Ten impenetrable particles of unequal masses

Point particles of masses 1, 1, 2, 1, 1, 1, 1, 2, 1 and 1 keep that order in a hard box of length 1. H = −Σ(1/mᵢ)∂ᵢ², and ψ vanishes at every contact, so this is a billiard in a 10-simplex. Bound its ground energy E, in units of π².

Bounds are rounded outwards (lower ones down, upper ones up). Percentages come from the printed bounds.

Equal masses m are free fermions with E = 385/m, and adding mass lowers E, so 385/2 ≤ E ≤ 385.

Let s₀, …, s₁₀ be the gaps. Their product φ is positive, and its local energy Hφ/φ, whose minimum is a lower bound (Barta), is 2/(s₀s₁) + 2/(s₁s₂) + 1/(s₂s₃) + 2/(s₃s₄) + 2/(s₄s₅) + 2/(s₅s₆) + 2/(s₆s₇) + 1/(s₇s₈) + 2/(s₈s₉) + 2/(s₉s₁₀). Apply AM–GM with the weights (8, 6, 4, 7, 6, 6, 7, 4, 6, 8)/62. The resulting monomial is least at s = (8, 14, 10, 11, 13, 12, 13, 11, 10, 14, 8)/124, so π²E ≥ 8×62³/(6²⁴·7¹⁴·8⁴⁰·10²⁰·11²²·12¹²·13²⁶·14²⁸)^(1/62), or E ≥ 211.6.

Dropping the kinetic energy of every (k + 1)-th particle turns it into a wall that may stand anywhere. A block between walls costs e/length², and by Hölder the blocks together cost at least (Σ∛e)³. Unequal blocks are triangles and tetrahedra, certified by finite elements. Their e and all cube roots are rounded down.

k | frozen particles | blocks' masses and e | cost
1 | 1, 3, 5, 7, 9 | (1) 1; (1) 1; (1) 1; (2) 1/2; (1) 1 | (1 + 1 + 1 + 0.793 + 1)³ ≥ 110.1
1 | 2, 4, 6, 8, 10 | (1) 1; (2) 1/2; (1) 1; (1) 1; (1) 1 | (1 + 0.793 + 1 + 1 + 1)³ ≥ 110.1
2 | 1, 4, 7, 10 | (1, 2) 3.643; (1, 1) 5; (2, 1) 3.643 | (1.538 + 1.709 + 1.538)³ ≥ 109.5
2 | 2, 5, 8 | (1) 1; (2, 1) 3.643; (1, 1) 5; (1, 1) 5 | (1 + 1.538 + 1.709 + 1.709)³ ≥ 211.2
2 | 3, 6, 9 | (1, 1) 5; (1, 1) 5; (1, 2) 3.643; (1) 1 | (1.709 + 1.709 + 1.538 + 1)³ ≥ 211.2
3 | 1, 5, 9 | (1, 2, 1) 11.72; (1, 1, 2) 11.25; (1) 1 | (2.271 + 2.240 + 1)³ ≥ 167.3
3 | 2, 6, 10 | (1) 1; (2, 1, 1) 11.25; (1, 2, 1) 11.72 | (1 + 2.240 + 2.271)³ ≥ 167.3
3 | 3, 7 | (1, 1) 5; (1, 1, 1) 14; (2, 1, 1) 11.25 | (1.709 + 2.410 + 2.240)³ ≥ 257.1
3 | 4, 8 | (1, 1, 2) 11.25; (1, 1, 1) 14; (1, 1) 5 | (2.240 + 2.410 + 1.709)³ ≥ 257.1

Each particle moves in k of its k + 1 rows, so E ≥ 110.1 + 110.1 ≥ 220.2, E ≥ (109.5 + 211.2 + 211.2)/2 ≥ 265.9 and E ≥ (167.3 + 167.3 + 257.1 + 257.1)/3 ≥ 282.9. From above, try Πsᵃ, with a power a for each gap.

gap | adjacent Σ1/m | a | Σ(1/m)/(2a − 1) | mean s
s₀ | 1 | 5/4 | 2/3 | 3.5/43 = 0.081
s₁ | 1 + 1 = 2 | 3/2 | 1 | 4/43 = 0.093
s₂ | 1 + 1/2 = 3/2 | 3/2 | 3/4 | 4/43 = 0.093
s₃ | 1/2 + 1 = 3/2 | 3/2 | 3/4 | 4/43 = 0.093
s₄ | 1 + 1 = 2 | 3/2 | 1 | 4/43 = 0.093
s₅ | 1 + 1 = 2 | 3/2 | 1 | 4/43 = 0.093
s₆ | 1 + 1 = 2 | 3/2 | 1 | 4/43 = 0.093
s₇ | 1 + 1/2 = 3/2 | 3/2 | 3/4 | 4/43 = 0.093
s₈ | 1/2 + 1 = 3/2 | 3/2 | 3/4 | 4/43 = 0.093
s₉ | 1 + 1 = 2 | 3/2 | 1 | 4/43 = 0.093
s₁₀ | 1 | 5/4 | 2/3 | 3.5/43 = 0.081

With Σ(2a + 1) = 43 and the fourth column's sum, Dirichlet's integral gives π²E ≤ 42×41×(28/3)/4. A polynomial factor improves on it:

degree | terms | E ≤ | excess over 282.9 | time
0 | 1 | 407.2 | 44% | 8 ms
1 | 11 | 404.1 | 43% | 9 ms
2 | 66 | 374.5 | 32% | 20 ms
3 | 286 | 367.7 | 30% | 0.2 s

So 282.9 ≤ E ≤ 367.7, where the lower bound is that of k = 3. The last trial state has the mean gaps (0.077, 0.097, 0.089, 0.090, 0.098, 0.099, 0.098, 0.090, 0.089, 0.097, 0.077), which as rounded add up to 1.001.